Extended Bose–Hubbard model on the star lattice at fixed chemical potential: moment bootstrap

Each site of the infinite star lattice (the 3.12.12 tiling, whose triangles are joined by link bonds) holds any number of bosons, n = b†b. A site has 2 triangle bonds and 1 link bond.
H = −Σ_triangle (b_i†b_j + h.c.) − 0.1 Σ_link (b_i†b_j + h.c.) + Σ_triangle n_i n_j + 0.1 Σ_link n_i n_j + (3/2) Σ n_i(n_i − 1) − (5/2) Σ n_i.
Bound e, the lowest energy per site over all particle numbers.

Bounds and proved ranges are rounded outwards (lower ends down, upper ends up). Gaps come from the rounded bounds.

For a first lower bound, dropping (b_i − b_j)†(b_i − b_j) ≥ 0 and n_i n_j ≥ 0 from every bond leaves (3/2)n(n − 1) − 4.6n on each site. For n = 0, 1, 2, … this convex function starts 0, −4.6, −6.2, −4.8, −0.4, so e ≥ −6.2.

Trial states give the upper bounds −2.527 from a mean-field product with ⟨n⟩ = 1.06 and |⟨b⟩| = 0.96; −2.901 from a product of clusters of 3 sites.

The bootstrap works with the moments of a large periodic lattice's ground state, which stays a ground state when averaged over the space group, complex conjugation and the global phase. Let 1 be a neighbour of site 0 across a triangle bond and 2 be a neighbour across a link bond, and average over the choices. Then
e = −(5/2)⟨n⟩ + (3/2)⟨b†²b²⟩ − 2⟨b₀†b₁⟩ − 0.1⟨b₀†b₂⟩ + ⟨n₀n₁⟩ + 0.05⟨n₀n₂⟩.
Minimizing this under constraints that the ground state obeys gives a lower bound. For any operators O, the matrix ⟨O†O′⟩ is positive (positivity), and ⟨[H, O]⟩ = 0 (stationarity). As no O can lower the energy, the matrix G(O, O′) = ½⟨O†[H, O′] + O′†[H, O]⟩ is positive too (stability). For example,
G(b, b) = (5/2)⟨n⟩ − 3⟨b†²b²⟩ + 2⟨b₀†b₁⟩ + 0.1⟨b₀†b₂⟩ − 2⟨n₀n₁⟩ − 0.1⟨n₀n₂⟩
G(b†, b†) = −5/2 + 5.6⟨n⟩ + 3⟨b†²b²⟩ − 2⟨b₀†b₁⟩ − 0.1⟨b₀†b₂⟩ + 2⟨n₀n₁⟩ + 0.1⟨n₀n₂⟩
G(n, n) = 2⟨b₀†b₁⟩ + 0.1⟨b₀†b₂⟩
G(b², b²) = 2⟨b†²b²⟩ − 6⟨b†³b³⟩ + 4⟨b₀†²b₀b₁⟩ + 0.2⟨b₀†²b₀b₂⟩ − 4⟨b₀†²b₁†b₀²b₁⟩ − 0.2⟨b₀†²b₂†b₀²b₂⟩
G(b†b², b†b²) = −½⟨b†²b²⟩ − (13/2)⟨b†³b³⟩ − 3⟨b†⁴b⁴⟩ + 4⟨b₀†²b₀b₁⟩ + 0.2⟨b₀†²b₀b₂⟩ − 2⟨b₀†²b₁†b₀²b₁⟩ − 0.1⟨b₀†²b₂†b₀²b₂⟩ + 2⟨b₀†³b₀²b₁⟩ + 0.1⟨b₀†³b₀²b₂⟩ − 2⟨b₀†³b₁†b₀³b₁⟩ − 0.1⟨b₀†³b₂†b₀³b₂⟩
G(b†², b†²) = −4 + 36.4⟨n⟩ + 34⟨b†²b²⟩ + 6⟨b†³b³⟩ − 8⟨b₀†b₁⟩ − 0.4⟨b₀†b₂⟩ + 16⟨n₀n₁⟩ + 0.8⟨n₀n₂⟩ − 4⟨b₀†²b₀b₁⟩ − 0.2⟨b₀†²b₀b₂⟩ + 4⟨b₀†²b₁†b₀²b₁⟩ + 0.2⟨b₀†²b₂†b₀²b₂⟩
G(b, b†b²) = −½⟨b†²b²⟩ − 3⟨b†³b³⟩ + 2⟨b₀†²b₀b₁⟩ + 0.1⟨b₀†²b₀b₂⟩ − 2⟨b₀†²b₁†b₀²b₁⟩ − 0.1⟨b₀†²b₂†b₀²b₂⟩

The first rung is positivity for the operators 1, b₀², b₀³, and b, b† and n on site 0 and its 3 neighbours. Later rungs add stationarity and stability, which grow with the moments in use, and these groups of operators with their adjoints (not counting any that the first rung has):
hops (6 operators): b_i†b_j, n_j on bonds at site 0
far (36 operators): b within four steps
two-step (14 operators): b_i†b_k for two-step paths that contain site 0, other than the hops
cubics (32 operators): b_i, n_i b_i, n_i b_j, b_i†b_j² on the hops' bonds
pairs (13 operators): b_i², b_i b_j there
quartics (19 operators): b_i†²b_i², b_i†²b_i b_j, n_i n_j there
integers: ⟨O†(n₀ − m)(n₀ − m − 1)O′⟩ is positive, for m = 0…3 and O of degree 2 or less
Each dual certificate is checked in interval arithmetic. Its residual is controlled by a priori bounds ⟨b†ᵏbᵏ⟩ ≤ 2.6, 3.9, 4.8, 5.5, … for k = 1, 2, …, which follow from G(bᵏ, bᵏ) ≥ 0.

Each row keeps the earlier constraints. Where there was a choice, the first column shows the gap that each candidate would leave, and the best was taken. Gaps to −2.901 are relative to the size of the best trial state's hopping energy, which is 2.01.
gap if added | added | moments | largest matrix | e ≥ | gap | seconds (other candidates excluded)
– | first rung | 9 | 5 | −3.649 | 37% | 0.02
– | stationarity and stability | 24 | 5 | −3.649 | 37% | 0.02
hops 6.1%, far 37%, two-step 12%, cubics 7.4%, pairs 37%, quartics 32%, integers 32% | hops | 77 | 11 | −3.024 | 6.1% | 0.04
far 6.1%, two-step 5.5%, cubics 3.7%, pairs 4.3%, quartics 3.4%, integers 6.1% | quartics | 166 | 30 | −2.969 | 3.4% | 0.09
far 3.4%, two-step 3.0%, cubics 2.9%, pairs 3.2%, integers 3.3% | cubics | 407 | 30 | −2.960 | 2.9% | 0.4
far 2.6%, two-step 2.6%, pairs 2.9%, integers 2.9% | far | 1249 | 38 | −2.953 | 2.6% | 3
two-step 2.3%, pairs 2.6%, integers 2.6% | two-step | 1253 | 44 | −2.947 | 2.3% | 3
pairs 2.3%, integers 2.3% | integers | 1257 | 44 | −2.947 | 2.3% | 4
– | pairs | 1258 | 44 | −2.947 | 2.3% | 3
The last rung has 123 stationarity equations. Its gap is 3.5% without stability, 2.8% without cubics, 2.7% without hops, 2.7% without quartics, 2.6% without far, 2.5% without two-step and still 2.3% without any one of stationarity, integers or pairs.

Some optimal moments of the first and last rungs follow. They are uncertified, and quantities at an optimum use their unrounded values. Extremizing a moment on the last rung, with the energy held below the best trial state's, proves a range for it. A dash marks a first-rung moment that isn't in e.
moment | first rung | last rung | proved range
⟨n⟩ | 1.20 | 1.10 | 0.97 to 1.23
⟨b†²b²⟩ | 0.23 | 0.61 | 0.43 to 0.82
⟨b₀†b₁⟩ | 1.20 | 1.05 | 0.93 to 1.17
⟨b₀†b₂⟩ | 1.20 | 0.48 | −0.01 to 0.87
⟨n₀n₁⟩ | 1.43 | 0.98 | 0.72 to 1.26
⟨b†³b³⟩ | – | 0.13 | 0.05 to 0.24
At the last optimum, G(b, b†b²)² ≤ G(b, b) G(b†b², b†b²) reads 0.0719² ≤ 0.991 × 1.49. The bounds leave open whether the density is exactly 1. Maximizing e under the same constraints, with no trial state, gives e ≤ −2.486. In all, −2.947 ≤ e ≤ −2.901. Fitted to the last rung's moments, the operator A ≈ b₀ + 0.4n₀b₀ − 0.54 Σ_triangle b_j − 0.011 Σ_link b_j + 0.01n₀ Σ_triangle b_j − 0.02n₀ Σ_link b_j − 0.15 Σ_triangle n_j b_j + 0.01 Σ_link n_j b_j has ⟨A†A⟩ = 0.00076 before rounding, against 1.1 for its first term alone, so its square is a nearly tight constraint.

With stationarity, stability, hops, quartics and cubics added, at other chemical potentials:
coefficient of Σ n | e ≥ | trial state's e | ⟨n⟩
−1 | −1.530 | −1.471 | 0.64 to 0.95
−7/4 | −2.188 | −2.147 | 0.82 to 1.08
−13/4 | −3.845 | −3.782 | 1.10 to 1.41
−4 | −4.843 | −4.781 | 1.25 to 1.55